Anisotropic three-photon Rabi model with a Kerr term: bounds on ⟨a†a⟩

A doublet (σz = ±1, σ₊ = σ₋† = |↑⟩⟨↓|) couples to an untruncated oscillator a. In units of a's quantum,
H = a†a + 0.1σz + 0.25a†²a² + 0.02(a³σ₊ + a†³σ₋) + 0.05(a†³σ₊ + a³σ₋).
Enclose ⟨a†a⟩ in the lowest of the states that H connects to |0,↓⟩ (no quanta).

Bounds are rounded outwards (lower ones down, upper ones up), and pivots are rounded down. Widths come from the printed numbers.

a³σ₊ annihilates |0,↓⟩, and a†³σ₊ and a†³σ₋ alternately generate |0,↓⟩, |3,↑⟩, |6,↓⟩, |9,↑⟩, |12,↓⟩, …. In this chain d(n) = ⟨n|H|n⟩ and β(n) = ⟨n−1|H|n⟩², counting sites from 0.
|6j,↓⟩: d(2j) = 6j − 0.1 + 0.25(6j)(6j−1) = 9j² + 4.5j − 0.1, β(2j) = 0.0004(6j)(6j−1)(6j−2).
|6j+3,↑⟩: d(2j+1) = (6j+3) + 0.1 + 0.25(6j+3)(6j+2) = 9j² + 13.5j + 4.6, β(2j+1) = 0.0025(6j+3)(6j+2)(6j+1).
Thus d = −0.1, 4.6, 13.4, 27.1, 44.9, 67.6, 94.4, 126.1, … and β = 0, 0.015, 0.048, 1.26, 0.528, 6.825, 1.9584, 19.95, ….

The lowest state is a trial state for H + εa†a, whose lowest level therefore obeys E(ε) ≤ E(0) + ε⟨a†a⟩. So E(0) is needed from above, and E(±ε) from below. The state ψ = (50, −1) has Σψ² = 2501 and Σdψ² = −250 + 4.6 = −245.4, and the links subtract 2(50√0.015) ≥ 12.24, so ⟨H⟩ ≤ (−245.4 − 12.24)/2501 ≤ −0.103. Its own value of a†a, (3)/2501 ≈ 0.00120, is no bound.

For ε = 0.05, d(2j) = 9j² + 4.8j − 0.1 and d(2j+1) = 9j² + 13.8j + 4.75. For any weight q > 0, a link can lower the energy by at most qψ(n)² + (β/q)ψ(n−1)², by a completed square. So H ≥ diag R, with R(n) = d(n) − q(n) − β(n+1)/q(n+1) and q(0) = 0. The weights q(2j) = 0.25(6j)(6j−1) and q(2j+1) = 0.25(6j+3)(6j+2) give
R(2j) = 9j² + 4.8j − 0.1 − 0.25(6j)(6j−1) − 0.01(6j+1) = 6.24j − 0.11,
R(2j+1) = 9j² + 13.8j + 4.75 − 0.25(6j+3)(6j+2) − 0.0016(6j+4) = 6.2904j + 3.2436.
Beyond site 3, R(n) ≥ R(4) = 12.37 ≥ x = −0.1032, so there the pivots of H − x, eliminated inwards by p(n) = d(n) − x − β(n+1)/p(n+1), are at least q(n). From q(4) = 33, rounding down:
p(3): 27.6532 − 0.528/33 → 27.6372
p(2): 13.8032 − 1.26/27.6372 → 13.7576
p(1): 4.8532 − 0.048/13.7576 → 4.8497
p(0): 0.0032 − 0.015/4.8497 → 0.0001
All are positive, so E(0.05) ≥ −0.1032.

For ε = −0.05, d(2j) = 9j² + 4.2j − 0.1 and d(2j+1) = 9j² + 13.2j + 4.45. The same q gives R(2j) = 5.64j − 0.11 and R(2j+1) = 5.6904j + 2.9436. Beyond site 3, R(n) ≥ R(4) = 11.17 ≥ x = −0.1034, and from q(4) = 33:
p(3): 26.7534 − 0.528/33 → 26.7374
p(2): 13.2034 − 1.26/26.7374 → 13.1562
p(1): 4.5534 − 0.048/13.1562 → 4.5497
p(0): 0.0034 − 0.015/4.5497 → 0.0001
So E(−0.05) ≥ −0.1034.

Hence ⟨a†a⟩ ≥ (−0.1032 + 0.103)/0.05 = −0.004 (which is trivial) and ⟨a†a⟩ ≤ (−0.103 + 0.1034)/0.05 = 0.008. With more digits in the energies, and ⟨a†a⟩ ≈ 0.00204 as the scale:
last site kept | ε | lower | upper | width/⟨a†a⟩
1 | ±0.1 | 0.00187 | 0.00223 | 0.18
1 | ±0.01 | 0.00159 | 0.00249 | 0.44
1 | ±0.001 | −0.0024 | 0.0064 | 4.3
3 | ±0.1 | 0.00191 | 0.00218 | 0.13
3 | ±0.01 | 0.002024 | 0.002051 | 0.013
3 | ±0.001 | 0.0020357 | 0.0020386 | 0.0014
5 | ±0.1 | 0.00191 | 0.00218 | 0.13
5 | ±0.01 | 0.002024 | 0.002051 | 0.013
5 | ±0.001 | 0.0020357 | 0.0020386 | 0.0014

The curvature −E″(0) ≈ 0.0026 adds about 0.0026|ε| to the width at small ε, while errors in the energies are divided by |ε|. From the row with last site 5 and ε = ±0.001, 0.0020357 ≤ ⟨a†a⟩ ≤ 0.0020386.